Ground-state conditions on ⟨X⟩ for the transverse-field Ising ferromagnet on a modulated simple cubic lattice, J = (−0.3, −1), h = 5

Spins 1/2 with Pauli matrices X, Y, Z sit on an infinite simple cubic lattice with a periodic pattern of couplings. Its 3D cell has four sites (A1 to A3, B), and B(0,−1,0) is B shifted by (0,−1,0) cells. Each cell's twelve bonds form two symmetry classes:
class 1, J₁ = −0.3: A1–B(0,−1,0), A1–B(0,0,1), A2–B, A2–B(1,0,1), A3–B, A3–B(−1,−1,0) (making separate nets)
class 2, J₂ = −1: A1–A2, A1–A2(−1,−1,0), A1–A3, A1–A3(1,0,1), A2–A3(1,0,0), A2–A3(1,1,1) (making a connected net)
H = Σ J ZᵢZⱼ − h Σ Xᵢ counts each bond once, with h = 5. Bound x(B), the mean of ⟨X⟩ over the B sites, from both sides, for every periodic state that has the least energy per site, e.

Bounds and ranges are rounded outwards (lower ends down, upper ends up), and a tiny safety margin can shift even round values. Widths and percentages come from the printed numbers.

Let z₁, z₂ be the means of ⟨ZZ⟩ over each class and x(A), x(B) those of ⟨X⟩ over each letter's sites. Then e = −0.45 z₁ − 1.5 z₂ − 3.75 x(A) − 1.25 x(B). A ground state is stationary, ⟨[H, O]⟩ = 0 for any local O. It is also stable, ⟨P†[H, P]⟩ ≥ 0, as no local operator P can lower its energy (Bratteli–Kishimoto–Robinson). Both conditions are linear in the state, so they survive averaging over symmetries.

Call B site 0 and its neighbours A2, A3, A1(0,1,0), A1(0,0,−1), A2(−1,0,−1), A3(1,1,0) sites 1 to 6. Then
  [H, Z₀]/2i = 5Y₀
  [H, Y₀]/2i = −5Z₀ + 0.3 X₀Z₁ + 0.3 X₀Z₂ + 0.3 X₀Z₃ + 0.3 X₀Z₄ + 0.3 X₀Z₅ + 0.3 X₀Z₆
For P = aZ₀ + ibY₀, stability reads a²(5x(B)) + 2ab(5) + b²(5x(B) + 1.8 z₁) ≥ 0 for all real a and b. So x(B) > 0 and, since |⟨ZZ⟩| ≤ 1, the determinant gives 5x(B)² + 1.8 x(B) ≥ 5. That alone proves x(B) ≥ 0.836.
Stationarity of Y₀Z₁, with equivalent strings merged, is
  0.3 x(B) + 5⟨Y₀Y₁⟩ − 5z₁ + 1.2 ⟨X₀Z₁Z₂⟩ + 0.3 ⟨X₀Z₁Z₅⟩ = 0.

Any state bounds e from above. These repeat a unit along the given cell vectors, perhaps with commuting or disjoint gates on top, so that interval arithmetic can evaluate them on the infinite lattice.
optimized unit | repeated by | e ≤
four unentangled spins | (1,0,0) (0,1,0) (0,0,1) | −5 + 10⁻⁶
four spins with 12 commuting gates exp(−iθSᶻSᶻ), one a bond, in local axes | (1,0,0) (0,1,0) (0,0,1) | −5.0797
one 16-site cluster | (1,2,1) (1,0,1) (1,0,−1) | −5.0482
one 16-site cluster joined by four 4-site gates | (1,1,2) (1,−1,0) (0,1,−1) | −5.0750

The matrix ⟨P†Q⟩ over any list of operators is positive semidefinite in every state. A ground state averaged over symmetries keeps its energy, so entries can be equated under translations and 48 point operations, and many vanish or coincide by spin symmetries and time reversal. Optimizing over the remaining entries, or moments, is a semidefinite program, whose dual certificate is verified in interval arithmetic. Lists are centred on A1 and B, with 1 included, and reach is the sum of an operator's sites' distances from the centre, in bonds. This positivity uses X, Y, Z to reach 2 (75+75); H's own bond strings to reach 1 (6+6); other Pauli strings on bonds to reach 1 (48+48); products of spins two steps apart to reach 2 (297+297). Stability uses X, Y, Z to reach 1 (21+21); bond strings to reach 1 (54+54). The equations come from those short products O of two listed operators whose commutator needs no new moment. Each row minimizes and maximizes x(B), and also e where no trial energy is assumed.
row | constraints | moments | equations | x(B) | width, of the possible 2 | e | seconds for x(B)
1 | positivity, and e at most the unentangled state's | 1223 | 0 | 0.909 to 1.000 | 4.6% | ≥ −5.0864 | 7
2 | positivity, and e at most the best trial state's | 1223 | 0 | 0.984 to 1.000 | 0.80% | ≥ −5.0864 | 9
3 | positivity and stationarity, with no trial state | 1223 | 30 | −1.000 to 1.000 | 100% | −5.0864 to 5.0864 | 5
4 | row 3, and stability for P on one site | 1223 | 30 | 0.987 to 0.998 | 0.55% | −5.0864 to −5.0023 | 7
5 | row 3, and stability for sums of one-site operators | 1223 | 30 | 0.994 to 0.998 | 0.20% | −5.0864 to −5.0745 | 9
6 | row 5, with bond strings in those sums | 1223 | 30 | 0.995 to 0.998 | 0.15% | −5.0864 to −5.0819 | 14
7 | row 6 without stationarity | 1223 | 0 | 0.995 to 0.998 | 0.15% | −5.0864 to −5.0819 | 13
8 | row 6, and e at most the best trial state's | 1223 | 30 | 0.995 to 0.998 | 0.15% | ≥ −5.0864 | 11
9 | row 8 with longer lists | 3278 | 136 | 0.996 to 0.997 | 0.050% | ≥ −5.0842 | 88

Row 9 takes X, Y, Z to reach 3 (189+189); H's own bond strings to reach 5 (114+114) for positivity and X, Y, Z to reach 2 (75+75) for stability. The trial energy alone (row 2) leaves a window of 0.016, stability and stationarity alone (row 6) leave 0.003, and together (row 8) they leave 0.003. With no wavefunction at all, the conditions prove e ≤ −5.0819, which beats every trial state here.

The rows' certificates aren't printed. Row 9 gives the best lower bound on e, and row 6 the best upper one. So −5.0842 ≤ e ≤ −5.0819, which is 0.0819 to 0.0842 below the unentangled state's −5. Quantum Monte Carlo on 864 sites at temperature 1/10 gives an uncertified −5.0833 ± 0.0016.
The result is 0.996 ≤ x(B) ≤ 0.997, from row 9. The unentangled state has 1.000, which is ruled out, and the best trial state has 0.997. Row 8 also bounds other symmetry-averaged means:
mean | proved range
z₁ | 0.031 to 0.040
z₂ | 0.100 to 0.114
x(A) | 0.973 to 0.980
ZZ on A1–B (2 steps apart) | 0.006 to 0.018
ZZ on A1–A2(−1,0,0) (2 steps apart) | 0.009 to 0.037
ZZ on A1–A1(1,0,0) (3 steps apart) | −0.016 to 0.040

At other fields, row 6 needs no trial state to give:
h | x(B) | e | width of e's range, relative to its lower end
2 | 0.784 to 0.983 | −2.5236 to −2.1716 | 14%
3 | 0.929 to 0.992 | −3.2093 to −3.1277 | 2.5%
4 | 0.988 to 0.996 | −4.1152 to −4.1015 | 0.33%
6 | 0.997 to 0.999 | −6.0704 to −6.0684 | 0.033%
7 | 0.998 to 0.999 | −7.0597 to −7.0586 | 0.016%
9 | 0.999 to 1.000 | −9.0460 to −9.0455 | 0.0055%